Blume–Emery–Griffiths model on the three-layer bcc(100) film, with J₁, J₂, K₁ and D

The infinite three-layer bcc(100) film consists of the integer points (x, y, z) with x ≡ y ≡ z mod 2 and z = 0, 2 (type A) or 1 (type B), with metric R² = x² + y² + z². Each site has a spin S = 0 or ±1, and H = Σ J SᵢSⱼ + Σ K Sᵢ²Sⱼ² + Σ D Sᵢ², counting each pair once, with couplings labelled by symmetry class.

class | R² | example | pairs per site
1 | 3 | (0,0,0) to (1,1,1), A–B | 8/3
2 | 4 | (0,0,0) to (2,0,0), A–A, Δz = 0 | 4/3

Bound the ground-state energy per site, E₀, for (J₁, J₂, K₁, D) = (3, −2, 2, 6), (12, 7, 3, 10) and (3, 1, 1, −1).

With spatial averages Q = ⟨S²⟩, C = ⟨SᵢSⱼ⟩ and X = ⟨Sᵢ²Sⱼ²⟩, the energy per site is E = (8/3)J₁C₁ + (4/3)J₂C₂ + (8/3)K₁X₁ + (2/3)DQ_A + (1/3)DQ_B. An inequality that holds in every state of a small cluster can be averaged over all the cluster's symmetry images. That makes it a linear constraint on these moments in any configuration, periodic or not. Below, a, b, c, … are the values on a cluster's sites, in order, and brackets give the classes of their pairs. Each step adds a constraint that the last optimum violates, and minimizes E again. The steps were picked from a wider search, with the final certificate known.

For (3, −2, 2, 6), E = 4Q_A + 2Q_B + 8C₁ − (8/3)C₂ + (16/3)X₁. Term by term, E ≥ −32/3 at the moments (Q_A, Q_B, C₁, C₂, X₁) = (0, 0, −1, 1, 0).
On the pair a (0,0,0), b (2,0,0) [types AA; in class 2], the integer N = a−b has ⟨N⟩ = 0 and ⟨N²⟩ = 2Q_A − 2C₂, so N(N−1) ≥ 0 gives L₁ = Q_A − C₂ ≥ 0. It was −1 at the last optimum; now linear programming gives E ≥ −8 at (0, 0, −1, 0, 0).
On (0,0,0), (1,1,1) [types AB; in class 1], ab + a²b² ≥ 0 in all 3² states, so L₂ = C₁ + X₁ ≥ 0. It was −1; now E ≥ −8/3 at (0, 0, −1, 0, 1).
On the sites of L₂, b² − a²b² ≥ 0 in all 3² states, so L₃ = Q_B − X₁ ≥ 0. It was −1; now E ≥ −2/3 at (0, 1, −1, 0, 1).
On the sites of L₂, a² − a²b² ≥ 0 in all 3² states, so L₄ = Q_A − X₁ ≥ 0. It was −1; now E ≥ 0 at (0, 0, 0, 0, 0).
The certificate is E = (8/3)L₁ + 8L₂ + 2L₃ + (2/3)L₄ + (2/3)Q_A, in which no term is negative. From above, a search of periodic cells suggests S = 0 everywhere. Per cell SᵢSⱼ sums to 0 over 8 and 0 over 4 pairs, which matches the optimum, so E₀ = 0.
Relative to the ordering energy (a uniformly random configuration’s energy minus this one’s), 172/27, the gap went 167%, 126%, 42%, 10%, 0, and dropping one constraint reopens it to 42% (L₁), 126% (L₂), 21% (L₃) or 10% (L₄). For general couplings the multipliers are −4J₂/3 on L₁, 8J₁/3 on L₂, D/3 on L₃, (8J₁ − 8K₁ − D)/3 on L₄ and (4J₂ + 8K₁ + 3D − 8J₁)/3 on Q_A. Varying J₂ alone, the proof holds for −5/2 ≤ J₂ ≤ 0. Below −5/2 the structure is beaten by S = −1 on type A and S = +1 on type B, with moments (1, 1, −1, 1, 1).

For (12, 7, 3, 10), E = (20/3)Q_A + (10/3)Q_B + 32C₁ + (28/3)C₂ + 8X₁. With L₁ to L₄, E ≥ −70/3 at (1, 1, −1, −1, 1).
On the triangle a (0,0,0), b (2,0,0), c (1,1,1) [types AAB; ac, bc in class 1; ab in 2], a² + b² + 2c² + 2ab + 2ac + 2bc − a²c² − b²c² ≥ 0 in all 3³ states, so L₅ = Q_A + Q_B + 2C₁ + C₂ − X₁ ≥ 0. It was −2; now E ≥ −22/3 at (1, 1, −1/3, −1, 1/3).
On the sites of L₂, −a² − b² + a²b² ≥ −1 in all 3² states, so L₆ = 1 − Q_A − Q_B + X₁ ≥ 0. It was −2/3; now E ≥ −6 at (0, 1, 0, −1, 0).
On the sites of L₅, a² + b² + 2ab + ac + bc ≥ 0 in all 3³ states, so L₇ = Q_A + C₁ + C₂ ≥ 0. It was −1; now E ≥ −16/3 at (1/2, 1, −1/2, 0, 1/2).
The certificate is E + 16/3 = 14L₂ + (26/3)L₅ + (8/3)L₆ + (2/3)L₇ + (8/3)(1 − Q_B). Take S = −1 where 2x + 2y + z ≡ 0, 2 mod 8; S = +1 for 1, 5; otherwise S = 0 (6-site cell). Per cell SᵢSⱼ sums to −8 over 16 and 0 over 8 pairs, which matches the optimum, so E₀ = −16/3.
Relative to the ordering energy, 92/9 + 16/3 = 140/9, the gap went 116%, 13%, 4.3%, 0, and dropping one constraint reopens it to 69% (L₂), 56% (L₅), 8.6% (L₆) or 4.3% (L₇). As X₁ = 1/2 + (1/2)L₂ − (1/2)L₅ + (1/2)L₇ − (1/2)(1 − Q_B), any configuration within ε of E₀ has 1/2 − (3/16)ε ≤ X₁ ≤ 1/2 + (3/4)ε.

For (3, 1, 1, −1), E = −(2/3)Q_A − (1/3)Q_B + 8C₁ + (4/3)C₂ + (8/3)X₁. With L₁ to L₇, E ≥ −5 at (1, 1, −1, 1, 1).
The certificate is E + 5 = 4L₂ + (4/3)L₅ + 2(1 − Q_A) + (5/3)(1 − Q_B) + (4/3)(1 + C₁). Take S = −1 on type A and S = +1 on type B. Per cell SᵢSⱼ sums to −8 over 8 and 4 over 4 pairs, which matches the optimum, so E₀ = −5.
Relative to the ordering energy, 14/27 + 5 = 149/27, dropping one constraint reopens the gap to 42% (L₂) or 24% (L₅). For general couplings the multipliers are (4J₂ + 8K₁)/3 on L₂, 4J₂/3 on L₅, (4J₂ − 2D)/3 on (1 − Q_A), (4J₂ − D)/3 on (1 − Q_B) and (8J₁ − 12J₂ − 8K₁)/3 on (1 + C₁). Varying D alone, the proof holds for D ≤ 2.

The searches whose results were kept took 0.2 s.